Bottom of the lowest band, from local energies, in a body-centred tetragonal lattice with space group I4

A particle in the infinite continuum has H = −∇² + V, where

V = −C₁ − C₂
C₁ = cos x cos z + cos y cos z
C₂ = cos(2x + y) sin z + cos(x − 2y) sin z

The coordinates are the phases bᵢ·r of the conventional cell's reciprocal basis, so ∇² = ∂x² + ∂y² + 0.75∂z², with energies in units of ħ²b₁²/2m. Reciprocal vectors G = (h, j, l) have integer entries with h + j + l even, and |G|² = h² + j² + 0.75l². Bound the least energy E₀, which is measured from V's mean.

Bounds and percentage ranges are rounded outwards (lower limits down, upper ones up). Percentages come from the printed numbers.

Term by term V ≥ −(1×2 + 1×2) = −4, and subdividing the cell proves V ≥ v = −2.83. To improve on E₀ ≥ −2.83, write H = (∇ + ∇S)†·(∇ + ∇S) + ε, with S real and periodic. Here ε = V + ∇²S − |∇S|² is the local energy of exp(−S). The first term is nonnegative and annihilates exp(−S), so min ε ≤ E₀ ≤ max ε (Barta).

Build S from C₁ and C₂. Each symmetrized wave C below has −∇²C = tC, so its coefficient in ∇Cᵢ·∇Cⱼ is that in CᵢCⱼ times (tᵢ + tⱼ − t)/2.

wave | t | size at most
C₁ | 1.75 | 2
C₂ | 5.75 | 2
C₃ = cos x cos y | 2 | 1
C₄ = cos 2z | 3 | 1
C₅ = cos 2x + cos 2y | 4 | 2
C₆ = cos x cos y cos 2z | 5 | 1
C₇ = cos x cos y sin 2z | 5 | 1
C₈ = cos 2x cos 2z + cos 2y cos 2z | 7 | 2
C₉ = cos 2x sin 2z + cos 2y sin 2z | 7 | 2
C₁₀ = cos(3x − y) + cos(x + 3y) | 10 | 2
C₁₁ = cos 2x cos 2y sin 2z | 11 | 1
C₁₂ = cos(3x + y) sin 2z + cos(x − 3y) sin 2z | 13 | 2
C₁₃ = cos(3x − y) cos 2z + cos(x + 3y) cos 2z | 13 | 2
C₁₄ = cos(4x + 2y) + cos(2x − 4y) | 20 | 2
C₁₅ = cos(4x + 2y) cos 2z + cos(2x − 4y) cos 2z | 23 | 2

C₁² = 1/2 + C₃ + (1/2) C₄ + (1/4) C₅ + C₆ + (1/4) C₈, so |∇C₁|² = 7/8 + (3/4) C₃ + (1/8) C₄ − (1/16) C₅ − (3/4) C₆ − (7/16) C₈
C₁C₂ = (1/2) C₇ + (1/4) C₉ + (1/2) C₁₁ + (1/4) C₁₂, so ∇C₁·∇C₂ = (5/8) C₇ + (1/16) C₉ − (7/8) C₁₁ − (11/16) C₁₂
C₂² = 1/2 − (1/2) C₄ + (1/2) C₁₀ − (1/2) C₁₃ + (1/4) C₁₄ − (1/4) C₁₅, so |∇C₂|² = 23/8 − (17/8) C₄ + (3/8) C₁₀ + (3/8) C₁₃ − (17/16) C₁₄ + (23/16) C₁₅

For S = s₁C₁ + s₂C₂, ε has mean −0.875 s₁² − 2.875 s₂², and its terms include C₁ times −1 − 1.75 s₁ and C₂ times −1 − 5.75 s₂.

The coefficients −4/7 and −4/23 would make ∇²S cancel V. Tuned for a term-by-term estimate, S = −0.38 C₁ − 0.17 C₂ gives
ε = −0.2094375 − 0.335 C₁ − 0.0225 C₂ − 0.1083 C₃ + 0.0433625 C₄ + 0.009025 C₅ + 0.1083 C₆ − 0.08075 C₇ + 0.063175 C₈ − 0.008075 C₉ − 0.0108375 C₁₀ + 0.11305 C₁₁ + 0.088825 C₁₂ − 0.0108375 C₁₃ + 0.03070625 C₁₄ − 0.04154375 C₁₅.
The waves add up to at most 1.6949 in size, so E₀ ≥ −1.905.

Tuned for the true minimum, S = −0.42 C₁ − 0.16 C₂ gives
ε = −0.22795 − 0.265 C₁ − 0.08 C₂ − 0.1323 C₃ + 0.03235 C₄ + 0.011025 C₅ + 0.1323 C₆ − 0.084 C₇ + 0.077175 C₈ − 0.0084 C₉ − 0.0096 C₁₀ + 0.1176 C₁₁ + 0.0924 C₁₂ − 0.0096 C₁₃ + 0.0272 C₁₄ − 0.0368 C₁₅.
Subdivision proves −0.840 ≤ ε ≤ 0.56 everywhere.

Since min ε is concave in S, it can be maximized numerically, and then proved by subdivision. The listed waves join S in order of their terms' sizes in the last ε above. The shortfall is measured from the upper end of −0.3751 ≤ E₀ ≤ −0.3750, which Ritz's method and a Schur complement give in 453 fully symmetric functions (the ground state is positive, so it has that symmetry).

waves in S | rounded coefficients of C₁, C₂ | E₀ ≥ | relative shortfall | time
C₁ and C₂ | −0.41, −0.16 | −0.837 | 123% | 0.1 s
+ C₈, C₁₂ | −0.46, −0.17 | −0.729 | 94% | 0.2 s
+ C₃, C₆, C₁₁ | −0.49, −0.15 | −0.602 | 61% | 0.4 s
+ C₄, C₅, C₇, C₉, C₁₀, C₁₃, C₁₄, C₁₅ | −0.52, −0.16 | −0.486 | 30% | 0.9 s
+ 15 more from the previous row's ε | −0.54, −0.16 | −0.447 | 19% | 1.2 s

Second-order perturbation theory gives −1²×(1/2)/1.75 − 1²×(1/2)/5.75 ≈ −0.37267, which is provably too high, by 0.62% to 0.65% of |E₀|.

Scale V by λ, and compare the first row's bound and relative shortfall with those of the Schur complement on the 13 functions of least t, which lowers λV among the rest to a floor proved afresh for each λ. Barta's bounds use the unrounded coefficients.

λ | E₀ at most | floor of λV | rounded coefficients in S | Barta | Schur
0.25 | −0.0233132 | −0.708 | −0.14, −0.043 | −0.0642 (175%) | −0.0233160 (0.012%)
1 | −0.3750 | −2.83 | −0.41, −0.16 | −0.837 (123%) | −0.3784 (0.91%)
4 | −4.67 | −11.4 | −0.73, −0.47 | −6.15 (32%) | −6.38 (37%)
16 | −30.6 | −45.3 | −1.4, −1.2 | −33.1 (8.2%) | −44.9 (47%)

Barta's bound is the higher only at λ = 4 and 16.